How much do the electrons of Np⁸⁺ repel?

The neptunium ion Np⁸⁺ has 85 electrons and a fixed nucleus, with H = Σᵢ(−½∇ᵢ² − 93/rᵢ) + W (continuum, nonrelativistic, atomic units), where W sums 1/rᵢⱼ over 3570 pairs. Bound ⟨W⟩ and ⟨Σ1/rᵢ⟩ in an exact ground state, of energy E.

Bounds are rounded outwards (lower ones down, upper ones up). The gap and percentages come from the printed numbers.

The Hartree–Fock determinant [Xe] 4f¹⁴ 5d¹⁰ 5f² 6s² 6p³ ⁶H° gives E ≤ −26317. So for any number t, a lower bound L on H + tW gives, in the ground state, t⟨W⟩ ≥ L − E ≥ L + 26317. Smearing the 85 electrons to Gaussians of width s lowers their repulsion, and their difference from a screening charge (charges q shaped like exp(−r²/a²)) has a positive Coulomb energy. Dropping that square gives Onsager's inequality W ≥ Σᵢu(rᵢ) − D, with u(r) = maxₛ[Σq erf(r/√(a² + s²))/r − 1/(√(2π)s)] and D = ΣΣqq′/√(π(a² + a′²)). That leaves independent electrons, whose lowest levels we add up. At t = 0, (q, a) = (3.5, 0.022), (14.6, 0.08), (36.1, 0.25), (30, 0.72) gives D ≤ 9842.26 (the unrounded sum of self-energies near 222, 1063, 2080, 499 and cross terms near 695, 568, 164, 2266, 682, 1603). At a few radii, with one term for each Gaussian and the smeared electron's self-energy last, adding the terms as rounded:

r | best s | u(r) | screened charge 93 − ru
0.01 | 0.012 | 150 + 203 + 163 + 47 − 33 = 530 | 87.7
0.03 | 0.017 | 102 + 193 + 162 + 47 − 23 = 481 | 78.6
0.1 | 0.035 | 35.0 + 130.6 + 153.3 + 46.7 − 11.4 = 354.2 | 57.6
0.3 | 0.083 | 11.7 + 48.7 + 107.4 + 44.2 − 4.8 = 207.2 | 30.8
1 | 0.30 | 3.50 + 14.60 + 36.09 + 27.91 − 1.33 = 80.77 | 12.2
3 | 1.2 | 1.17 + 4.86 + 12.03 + 9.98 − 0.33 = 27.71 | 9.9

Lower bounds on the filled levels of −½∇² − 93/r + u are 1s² −3810.98, 2s² −671.02, 2p⁶ −651.48, 3s² −174.82, 3p⁶ −164.82, 3d¹⁰ −145.61, 4s² −48.13, 4p⁶ −43.40, 4d¹⁰ −34.43, 4f¹⁴ −22.00, 5s² −13.96, 5p⁶ −12.07, 5d¹⁰ −8.69, 6s² −5.34, 5f⁵ −4.72, so E ≥ −16898.02 − 9842.26 ≥ −26741. That gap, 424 or 1.6% of the upper bound's size, gets divided by t, so t can't be small, while a large t distorts the atom.

The ground state's kinetic energy is |E| (virial theorem), so rescaling it gives the sharper 2|E| − t⟨W⟩ ≤ 2√(|E||L|). As |E| − √(|E||L|) grows with |E| here, 26317 may stand for |E|. The table shows both versions.

t | L | ⟨W⟩, plain | ⟨W⟩, rescaled
−1 | −38921 | ≤ 12604 | ≤ 11375
−0.7 | −34706 | ≤ 11985 | ≤ 11157
−0.5 | −32154 | ≤ 11674 | ≤ 11090
−0.3 | −29816 | ≤ 11664 | ≤ 11300
−0.2 | −28730 | ≤ 12065 | ≤ 11801
−0.15 | −28209 | ≤ 12614 | ≤ 12395
−0.07 | −27408 | ≤ 15586 | ≤ 15428
0.07 | −26112 | ≥ 2928 | ≥ 2934
0.15 | −25434 | ≥ 5886 | ≥ 5936
0.2 | −25037 | ≥ 6400 | ≥ 6479
0.3 | −24308 | ≥ 6696 | ≥ 6829
0.5 | −23090 | ≥ 6454 | ≥ 6664
0.7 | −22140 | ≥ 5967 | ≥ 6224

At t = −0.5, with u and D multiplied by 0.5, (q, a) = (2.5, 0.018), (10.2, 0.06), (30.8, 0.16), (41.4, 0.39) gives 0.5D ≤ 6471.13 (the unrounded sum of self-energies near 69.3, 346, 1183, 877 and cross terms near 230, 270, 150, 1037, 604, 1707) and, per electron, the lower bounds 1s² −4027.40, 2s² −840.47, 2p⁶ −829.56, 3s² −299.04, 3p⁶ −292.81, 3d¹⁰ −280.87, 4s² −137.86, 4p⁶ −134.41, 4d¹⁰ −127.83, 4f¹⁴ −118.61, 5s² −76.84, 5p⁶ −74.97, 5d¹⁰ −71.44, 5f⁷ −66.65, so H + tW ≥ −25682.21 − 6471.13 ≥ −32154. Hence ⟨W⟩ ≤ 2(26317 − √(26317 × 32154))/(−0.5) ≤ 11090.

At t = 0.3, with u and D multiplied by 1.3, (q, a) = (4.4, 0.025), (17.7, 0.098), (36.3, 0.34), (14.3, 1.2) gives 1.3D ≤ 9634.11 (the unrounded sum of self-energies near 402, 1658, 2010, 88.4 and cross terms near 1130, 687, 76.9, 2664, 308, 611) and, per electron, the lower bounds 1s² −3727.05, 2s² −612.70, 2p⁶ −588.58, 3s² −139.30, 3p⁶ −127.67, 3d¹⁰ −105.50, 4s² −27.13, 4p⁶ −22.27, 4d¹⁰ −13.33, 5s² −3.26, 5p⁶ −1.84, 4f¹⁴ −1.73, 17 at the edge of the continuum −0.01, so H + tW ≥ −14673.73 − 9634.11 ≥ −24308. Hence ⟨W⟩ ≥ 2(26317 − √(26317 × 24308))/0.3 ≥ 6829.

So 6829 ≤ ⟨W⟩ ≤ 11090, around the determinant's 9468. The width is 45% of that value and 10 times the energy gap, and rescaling removed 14% of the plain interval. The virial theorem also gives 93⟨Σ1/rᵢ⟩ = ⟨W⟩ + 2|E|, so ⟨Σ1/rᵢ⟩ is between (6829 + 52634)/93 ≥ 639 and (11090 + 53482)/93 ≤ 695. The determinant has 2 × 92.4 + 2 × 21.9 + 6 × 22.0 + 2 × 8.7 + 6 × 8.6 + 10 × 8.6 + 2 × 3.9 + 6 × 3.8 + 10 × 3.7 + 14 × 3.5 + 2 × 1.8 + 6 × 1.7 + 10 × 1.5 + 2 × 1.2 + 2 × 0.8 + 3 × 0.8 ≈ 667, subshell by subshell. The ratio of repulsion to nuclear attraction, ⟨W⟩/(⟨W⟩ + 2|E|), lies between 0.113 and 0.175.